Three different atoms in a one-dimensional trap

Atoms A, B and C of masses 1, 6 and 4 move on a continuous line, each in a harmonic trap with ħ = ω = 1. Pairs repel by gδ(x − x′), with g(AB) = 2, g(AC) = 5 and g(BC) = 3. E is the third level of odd parity of the internal motion, without the centre of mass's ½.

Bounds are rounded outwards (lower ones down, upper ones up). Gaps come from the printed numbers.

In mass-scaled coordinates this is a plane oscillator, where a pair of reduced mass μ makes a δ line of strength γ = g√μ: 2√(6/7) = 1.8516 for AB, 5√(4/5) = 4.4721 for AC and 3√(12/5) = 4.6476 for BC. Each ordering fills a wedge of angle φ, with cos²φ = (6/7) × (4/5)/1² = 24/35 (34.10°) for BAC, cos²φ = (6/7) × (12/5)/6² = 2/35 (76.17°) for ABC and cos²φ = (4/5) × (12/5)/4² = 3/25 (69.73°) for ACB. Free levels are 2, 2, 4, 4, 4, 4, 6, 6, …, and hard cores on all three pairs give 3 + 180°/76.17° in ABC, so 4 ≤ E ≤ 5.364.

Weinstein weakens each line by letting it act on only n Hermite modes. With G their free resolvent, each negative eigenvalue of 1/γ + G(ε) is a level lifted above ε. One mode for each line lifts this level by less than 0.01.

Rayleigh–Ritz with polynomials in each wedge's polar coordinates gives upper bounds. Gaps are relative to the shift from 4, about 0.744.
n | trial functions | lower | upper | gap | time
1 | hard cores | 4.00 | 5.37 | 184% | 70 ms
2 | 18 | 4.74 | 5.09 | 47% | 80 ms
4 | 60 | 4.74423 | 4.74463 | 0.054% | 0.097 s
8 | 126 | 4.744344 | 4.744368 | 0.0032% | 0.15 s
16 | 270 | 4.7443627 | 4.7443669 | 0.00056% | 0.38 s
32 | 432 | 4.74436607 | 4.74436686 | 0.00011% | 1.0 s
So 4.74436607 ≤ E ≤ 4.74436686. Eight modes give 4.125 without AB (whose trial ⟨V⟩ is 0.429), 4.201 without AC (whose trial ⟨V⟩ is 0.124) and 4.103 without BC (whose trial ⟨V⟩ is 0.033).

The same methods enclose the other low levels of this symmetry.
level | free | bounds (lower at n = 8) | all cores hard
lowest | 2 | [2.931242, 2.931272] | 1 + 180°/76.17° ≈ 3.363 in ABC
second | 2 | [3.272009, 3.272059] | 1 + 180°/69.73° ≈ 3.581 in ACB
fourth | 4 | [4.886806, 4.886897] | 3 + 180°/69.73° ≈ 5.581 in ACB
fifth | 4 | [5.22542, 5.22563] | 1 + 360°/76.17° ≈ 5.726 in ABC
sixth | 4 | [5.413675, 5.413679] | 1 + 360°/69.73° ≈ 6.163 in ACB

Scaling all couplings:
g(AB), g(AC), g(BC) | lower at n = 16 | upper
0.2, 0.5, 0.3 | 4.0667881 | 4.0667882
1, 2.5, 1.5 | 4.3850103 | 4.3850115
4, 10, 6 | 5.058584 | 5.058610
20, 50, 30 | 5.298837 | 5.298875